Order of two Bloch levels at Γ in a hexagonal lattice with space group P6₃mc

A particle in the infinite continuum has H = −∇² + V, with

V = −0.4 C₁ + 0.5 C₂ − 0.6 C₃
C₁ = cos x + cos y + cos(x − y)
C₂ = [sin x − sin y − sin(x − y)] cos z
C₃ = sin 2z

The coordinates are the phases bᵢ·r of the cell's reciprocal basis, so ∇² = ∂x² + ∂x∂y + ∂y² + 0.5∂z², with energies in units of ħ²b₁²/2m. Reciprocal vectors G = (h, j, l) have integer entries, and |G|² = h² + hj + j² + 0.5l².

At Bloch vector k = (0, 0, 0), sector A is even under (x, y, z) → (x − y, −y, z + π), and odd under (−x + y, y, z). Sector B is odd under (−y, −x, z) and (y, x, z + π). Bound their lowest levels, E_A and E_B, and Δ = E_B − E_A.

Bounds are rounded outwards (lower ones down, upper ones up), and each term in a sum's upper bound is rounded up. Percentages and bounds on Δ come from the printed numbers.

Term by term V ≥ −(0.4×3 + 0.5×3 + 0.6×1) = −3.3, and subdividing the cell proves V ≥ v = −1.81.

Sector A has symmetrized waves of kinetic energy 1, 1.5, 1.5, …, of which eight are needed.

function | kinetic energy t | mean square
f₁ = sin x + sin(x − y) | 1 | 1
f₂ = cos x cos z − cos(x − y) cos z | 1.5 | 1/2
f₃ = sin(2x − y) | 3 | 1/2
f₄ = sin(x − 2y) + sin(x + y) | 3 | 1
f₅ = sin x sin 2z + sin(x − y) sin 2z | 3 | 1/2
f₆ = cos(x − 2y) cos z − cos(x + y) cos z | 3.5 | 1/2
f₇ = sin 2x + sin(2x − 2y) | 4 | 1
f₈ = cos 2x cos z − cos(2x − 2y) cos z | 4.5 | 1/2

C₁f₁ = (1/2) f₁ + f₃ + (1/2) f₄ + (1/2) f₇
C₂f₁ = (1/2) f₂ − (1/2) f₆ − (1/2) f₈
C₃f₁ = f₅
Vf₁ = −0.2 f₁ + 0.25 f₂ − 0.4 f₃ − 0.2 f₄ − 0.6 f₅ − 0.25 f₆ − 0.2 f₇ − 0.25 f₈

So f₁ has energy θ = 1 − 0.2 = 0.8, and squared couplings (after normalization) w₂ = 0.25²/2 = 0.03125, w₃ = 0.4²/2 = 0.08, w₄ = 0.2² = 0.04, w₅ = 0.6²/2 = 0.18, w₆ = 0.25²/2 = 0.03125, w₇ = 0.2² = 0.04 and w₈ = 0.25²/2 = 0.03125. Orthogonal to f₁, H ≥ t + v ≥ 1.5 − 1.81 = −0.31. By the Schur complement, any E below −0.31 with Σ w/(t + v − E) ≤ θ − E is a lower bound. At E = −0.35 the sum is 0.03125/0.04 + 0.3/1.54 + 0.03125/2.04 + 0.04/2.54 + 0.03125/3.04 ≤ 0.782 + 0.195 + 0.016 + 0.016 + 0.011 = 1.020, and θ − E = 1.15, so E_A ≥ −0.35. Temple's inequality gives nothing from f₁, since −0.31, the bound on the sector's second level, doesn't exceed θ. V averages −0.2 in f₅, so f₁ + u f₅ has energy (0.8 − 0.6 u + 1.4 u²)/(1 + 0.5 u²), and u = 0.29 gives E_A ≤ 0.72.

Sector B starts at t = 1, 1.5, 1.5, …, of which eight are needed.

function | t | mean square
g₁ = cos x − cos y | 1 | 1
g₂ = sin x cos z + sin y cos z | 1.5 | 1/2
g₃ = cos(2x − y) − cos(x − 2y) | 3 | 1
g₄ = cos x sin 2z − cos y sin 2z | 3 | 1/2
g₅ = sin(2x − y) cos z − sin(x − 2y) cos z | 3.5 | 1/2
g₆ = sin(x + y) cos z | 3.5 | 1/4
g₇ = cos 2x − cos 2y | 4 | 1
g₈ = sin 2x cos z + sin 2y cos z | 4.5 | 1/2

C₁g₁ = −(1/2) g₁ + (1/2) g₃ + (1/2) g₇
C₂g₁ = (1/2) g₂ − (1/2) g₅ − g₆ + (1/2) g₈
C₃g₁ = g₄
Vg₁ = 0.2 g₁ + 0.25 g₂ − 0.2 g₃ − 0.6 g₄ − 0.25 g₅ − 0.5 g₆ − 0.2 g₇ + 0.25 g₈

Here θ = 1 + 0.2 = 1.2, and w₂ = 0.25²/2 = 0.03125, w₃ = 0.2² = 0.04, w₄ = 0.6²/2 = 0.18, w₅ = 0.25²/2 = 0.03125, w₆ = 0.5²/4 = 0.0625, w₇ = 0.2² = 0.04 and w₈ = 0.25²/2 = 0.03125. E must stay below 1.5 − 1.81 = −0.31. At E = −0.34 the sum is 0.03125/0.03 + 0.22/1.53 + 0.09375/2.03 + 0.04/2.53 + 0.03125/3.03 ≤ 1.042 + 0.144 + 0.047 + 0.016 + 0.011 = 1.260, and θ − E = 1.54, so E_B ≥ −0.34. Temple fails, as −0.31 ≤ θ. V averages 0.2 in g₄, so g₁ + u g₄ has energy (1.2 − 0.6 u + 1.6 u²)/(1 + 0.5 u²), and u = 0.29 gives E_B ≤ 1.12.

So far −1.06 ≤ Δ ≤ 1.47, which leaves the order open. Now let P project on a sector's n functions of least kinetic energy, listed above or not. Ritz's upper bound ignores the rest. Schur's lower bound keeps the couplings to them, but lowers V to −1.81 among them. Aronszajn's lowers W = V + 1.81 ≥ 0 to WP(PWP)⁻¹PW, and also bounds the second level, which Temple's inequality needs.

sector | n | Ritz (upper) | Schur | Aronszajn | Temple | (upper − best lower)/splitting | time
A | 1 | 0.80 | −0.35 | −0.32 | no bound | 514% | 4 ms
A | 3 | 0.77 | 0.36 | 0.43 | −0.84 | 156% | 4 ms
A | 7 | 0.645 | 0.550 | 0.559 | 0.394 | 39% | 4 ms
A | 16 | 0.6057 | 0.5996 | 0.6000 | 0.5704 | 2.6% | 5 ms
A | 42 | 0.601561 | 0.601492 | 0.601494 | 0.600776 | 0.031% | 7 ms
A | 93 | 0.60150459 | 0.60150403 | 0.60150403 | 0.60149224 | 0.00026% | 16 ms
B | 1 | 1.20 | −0.34 | −0.32 | no bound | 698% | 4 ms
B | 3 | 0.94 | 0.58 | 0.63 | no bound | 142% | 4 ms
B | 10 | 0.864 | 0.789 | 0.795 | 0.001 | 32% | 6 ms
B | 22 | 0.8208 | 0.8188 | 0.8189 | 0.7813 | 0.87% | 5 ms
B | 49 | 0.819333 | 0.819276 | 0.819276 | 0.817130 | 0.026% | 9 ms
B | 110 | 0.81928413 | 0.81928387 | 0.81928387 | 0.81926775 | 0.00012% | 24 ms

Hence 0.21777928 ≤ Δ ≤ 0.21778010, and A is lower. Among all the levels at this k (uncertified), E_A is shared by bands 5 and 6 and E_B is shared by bands 8 and 9.

First-order perturbation theory gives Δ = 0.4. Second order gives 0.8 − 0.03125/0.5 − 0.3/2 − 0.03125/2.5 − 0.04/3 − 0.03125/3.5 ≈ 0.553 for A, which is provably too low, by about 22% of |Δ|. For B it gives 1.2 − 0.03125/0.5 − 0.22/2 − 0.09375/2.5 − 0.04/3 − 0.03125/3.5 ≈ 0.968, which is provably too high, by about 68% of |Δ|.

Against E_A ≈ 0.6015, at n = 7 the Ritz value, 0.6442, is 0.0427 too high and the Schur bound, 0.5501, is 0.0514 too low. The omitted part of the state has mean kinetic energy 4.0 and mean potential −0.1 (uncertified), where the bound assumes −1.81. Giving every omitted function the least of their kinetic energies, 3.5, makes the Schur bound 0.5120, which multiplies its error by 1.7. Using the floor −3.3 instead makes the Schur bound 0.0729, which multiplies its error by 10.